Ground state of 23 particles with the logarithmic repulsion −ln r on a cone

23 identical classical particles lie on the cone z = 0.5ρ, ρ ≤ 1 (ρ is the distance from the z axis). Each of the 253 pairs adds v = −ln r, with r the straight-line distance. Enclose the lowest energy E₀ over all configurations.

Bounds, including the cost of any other n, are rounded outwards (lower ones down, upper ones up). Gaps come from the printed bounds.

The tangent in r² at r = 1.45 gives v ≥ 0.12843 − 0.23782r² (rounded outwards). All points lie in a ball of squared radius 1, so Σ_pairs r² ≤ 529, and E₀ ≥ −93.4. A regular 23-gon at ρ = 1 has the distances 0.272, 0.54, 0.797, 1.039, 1.262, 1.462, 1.634, 1.776, 1.885, 1.958, 1.995. Unrounded, they give v = 1.3007, 0.61694, 0.22715, −0.038420, −0.23284, −0.37958, −0.49099, −0.57423, −0.63367, −0.67201, −0.69081, so E₀ ≤ −36.058.

The best of 600 numerical descents (point group C22v), with its particles grouped by place on the meridian, and with distances and energies from the unrounded positions:
particles | ρ | z | azimuths φ (°) | nearest r | Σv within
1 | 0 | 0 | – | 1.118 | 0
22 | 1 | 0.5 | 0 16 33 49 65 82 98 115 131 147 164 180 196 213 229 245 262 278 295 311 327 344 | 0.285 | −34.001
Pairs between rows add −2.455. The total, verified and rounded up, gives E₀ ≤ −36.456.

Let K(x, x′) = Σ_m K_m(s, s′) cos m(φ − φ′), s being the place on the meridian. If each K_m is a positive semidefinite form in a few functions of s, then Σ_ij K, with i = j included, is a sum of squares. Subtracting it and sharing the one-body terms among the pairs gives E₀ ≥ 253 min [v − 2K(x, x′) + W(x) + W(x′)] with W = −K(x, x)/22. With functions adapted to the trial configuration above, a semidefinite program picks K at sampled positions, and the minimum is then bounded rigorously on small cells that cover all positions. Its dual, the relaxed optimum, is a pair distribution that no configuration need have. The table gives its (uncertified) particle count and mean z in zones cut midway between the rows above, omitting zones with under 0.01 and merging neighbours whose means nearly coincide. Gaps are relative to 23a|v′(a)| = 23.0, with a = 0.285 the median nearest distance.
functions for m = 0, 1, … | relaxed optimum | lower bound | gap | seconds
3 2 1 1 1 | 23 at 0.5 | −49.2 | 55% | 4.3
4 3 2 2 1 1 1 1 | 23 at 0.5 | −40.60 | 18% | 5.0
6 4 4 3 3 2 2 2 1 1 1 1 | 1 at ≈0, 22 at 0.5 | −37.378 | 4.0% | 7.4
8 7 6 5 5 4 4 3 3 3 2 2 1 1 1 1 1 | 1 at ≈0, 22 at 0.5 | −36.549 | 0.40% | 7.8
11 9 8 8 7 7 6 6 5 5 4 4 4 3 3 2 2 2 1 1 1 1 1 1 | 1 at ≈0, 22 at 0.5 | −36.472 | 0.070% | 7.2

A harmonic costs nothing on a thin ring where its own sum vanishes. On the trial's largest row, the unrounded angles give Σ_ij cos m(φ − φ′) = 0 for m = 1 to 14. Most of the best kernel's gap of 0.016 is lost in passing from sampled positions to whole cells.

The number n of particles with z < 0.25 is 1 in the trial and 1 in the best kernel's relaxed optimum. Once n is fixed, pairs with two, one or no particles there can have separate minima. For n = 1 a new kernel gives 22 × (−0.156131) + 231 × (−0.14301) ≥ −36.471. One more kernel is made for n = 0 and one for n = 2 to 23 together (36 s in all), and each n takes the best bound from any kernel, the earlier ones included:
n | E, at least
0 | −36.069
1 | −36.471
2 | −34.702
3 | −32.883
4 to 23 | −31.123
Every ground state thus has n = 1, and any other n costs at least 0.38 more. In all, −36.471 ≤ E₀ ≤ −36.456, a gap of 0.065% against the tangent's 248%.